Lehmann's bounds on two ¹Σ⁺ levels of LiHeH₂⁵⁺ (line with spacings R, 2R/3 and R, R = 1.25 bohr)

Two electrons move in the continuum around fixed nuclei: Li, H(1), He and H(2) lie on a line in that order, with spacings R, 2R/3 and R, where R = 1.25. In atomic units Ĥ = h₁ + h₂ + 1/r₁₂, with h = −∇²/2 − 3/r_Li − 1/r_H(1) − 2/r_He − 1/r_H(2). Energies omit the nuclear repulsion, 2/0.8333 + 2/1.25 + 3/1.25 + 1/2.0833 + 6/2.0833 + 3/3.3333 ≈ 10.660. The point group is C∞v, of whose rotations about the z axis only multiples of 45° are used to sort the states. In the sector ¹Σ⁺ (totally symmetric), the levels are E₀ ≤ E₁ ≤ …, with each multiplet counted once. Enclose the lowest few together.

Energy bounds are rounded outwards (lower ones and ρ down, upper ones up), and certified gaps are rounded up. The height above E₀ and its percentage come from the printed bounds.

The states of h below −1.26 are counted by the eigenvalues above 1 of its Birman–Schwinger kernel. Expanding that in 2024 Sturmians, with a bound on the rest, shows that eigenvalue number 26 is at most 0.981, so there are only 25: 9×σ + 5×π + 2×δ + φ. Gaussian orbitals |i⟩ approximate those, and 4×σ + 2×π more allow for correlation. Bounds on their residuals prove h ≥ Σ eᵢ|i⟩⟨i| − 1.26(1 − P), where P projects on all 33. These are the main ones used below, with their radius about the centre of charge, their mean inverse distance from each kind of centre (which shows where they sit) and their e:

orbital | √⟨r²⟩ | ⟨1/r_Li⟩ | ⟨1/r_H(1)⟩ | ⟨1/r_He⟩ | ⟨1/r_H(2)⟩ | e
1σ | 1.30 | 2.87 | 0.90 | 0.53 | 0.31 | −6.627
2σ | 1.02 | 0.67 | 1.38 | 2.00 | 0.70 | −5.468
3σ | 1.40 | 0.83 | 1.21 | 1.06 | 0.79 | −3.638
4σ | 2.1 | 0.52 | 0.64 | 0.89 | 0.85 | −2.713
5σ | 2.3 | 0.77 | 0.56 | 0.46 | 0.45 | −2.529

Without repulsion a configuration has its bare energy, the sum of its e. A state with an electron outside P is only known to lie above −6.627 − 1.26 = −7.887, a ceiling on every bound from these orbitals. Bazley's projection restores part of the repulsion: by Cauchy–Schwarz, 1/r₁₂ is at least the operator that is (Q r₁₂ Q)⁻¹ on a set Q of configurations and 0 elsewhere, so that replacement lowers every level.

Alone in Q, a configuration is lifted by 1/⟨r₁₂⟩, which is less than its true ⟨1/r₁₂⟩, while the others stay at their bare energies. The lowest few are:

sector | configuration | bare | ⟨r₁₂⟩ | bare + 1/⟨r₁₂⟩ | ⟨1/r₁₂⟩
¹Σ⁺ | (1σ)² | −6.627 − 6.627 = −13.254 | 0.7906 | −11.99 | 1.77
¹Σ⁺ | 1σ 2σ | −6.627 − 5.468 = −12.095 | 1.816 | −11.54 | 0.728
¹Σ⁺ | (2σ)² | −5.468 − 5.468 = −10.936 | 1.074 | −10.00 | 1.30
¹Σ⁺ | 1σ 3σ | −6.627 − 3.638 = −10.265 | 1.844 | −9.72 | 0.849
¹Σ⁺ | 1σ 4σ | −6.627 − 2.713 = −9.340 | 2.632 | −8.96 | 0.518
¹Σ⁺ | 1σ 5σ | −6.627 − 2.529 = −9.156 | 1.926 | −8.64 | 0.760
¹Σ⁺ | 2σ 3σ | −5.468 − 3.638 = −9.106 | 1.258 | −8.31 | 1.09

That projection supplies a ρ ≤ Eₙ. Take the lowest n Ritz functions ψ of K correlated Gaussians, with upper bounds λ and residuals r = (Ĥ − λ)ψ. If their matrix of (Ĥ − x)(Ĥ − ρ) has k negative eigenvalues, then at least k levels lie between x and ρ, so Eₙ₋ₖ > x. That is Lehmann's bound. Even with half its kinetic energy, h is certified to stay above −13. So with T the electrons' kinetic energy and any s > 0, Ĥ + c ≥ (T + s)/2 for c = 26 + s/2. Dividing the product by Ĥ + c gives a weighted bound, in which (ρ + c)μ takes the place of ‖r‖² when x is near λ, for a certified μ ≥ 2⟨r|(T + s)⁻¹|r⟩. For comparison, "one by one" estimates the gap from applying that to single functions from the top down, each taking as its ρ the better of the result for the level above and Bazley's bound on it.

¹Σ⁺ has 13·14/2 (σ⊗σ) + 7·8/2 (π⊗π) + 2·3/2 (δ⊗δ) + 1·2/2 (φ⊗φ) = 123 configurations. With Q made from the lowest orbitals:

orbitals | size of Q | E₀ ≥ | E₁ ≥ | E₂ ≥
1 | 1 | −12.095 | −11.990 | −10.936
2 | 3 | −11.996 | −11.448 | −10.265
3 | 6 | −11.989 | −11.405 | −9.938
5 | 7 | −11.986 | −11.405 | −9.934
7 | 16 | −11.963 | −11.398 | −9.893
12 | 25 | −11.955 | −11.385 | −9.886
18 | 47 | −11.951 | −11.383 | −9.875
25 | 64 | −11.947 | −11.382 | −9.870
29 | 91 | −11.927 | −11.363 | −9.841
33 | 123 | −11.878 | −11.327 | −9.825

Take n = 2, ρ = −9.825, s = 5 and c = 28.5. In brackets is each Ritz value's gap to its weighted lower bound, with both rounded outwards:

K | λ₀ | λ₁ | seconds
8 | −11.706 (2.067) | −11.110 (2.048) | 0.4
16 | −11.777 (0.617) | −11.198 (0.812) | 1.0
32 | −11.801 (0.126) | −11.225 (0.202) | 1.9
64 | −11.806 (0.021) | −11.231 (0.034) | 4.4
128 | −11.8070 (0.0020) | −11.2325 (0.0035) | 13
256 | −11.80707 (0.00019) | −11.23260 (0.00034) | 48

At K = 256, the certified gaps compare with the estimates from the matrix's diagonal alone:

level | ‖r‖²/(ρ − λ) | unweighted gap | μ(ρ + c)/(ρ − λ) | weighted gap | one by one
E₀ | 0.560/1.98207 ≈ 0.28 | 0.29 | 1.92×10⁻⁵·18.675/1.98207 ≈ 0.00018 | 0.00019 | 0.00058
E₁ | 0.629/1.40760 ≈ 0.45 | 0.45 | 2.50×10⁻⁵·18.675/1.40760 ≈ 0.00033 | 0.00034 | 0.00033

level | leading configurations (uncertified) | best enclosure | height above E₀
E₀ | (1σ)² 63%, 1σ 2σ 34% | [−11.80726, −11.80707] | —
E₁ | 1σ 2σ 62%, (1σ)² 33% | [−11.23294, −11.23260] | [0.57413, 0.57466] (±0.046%)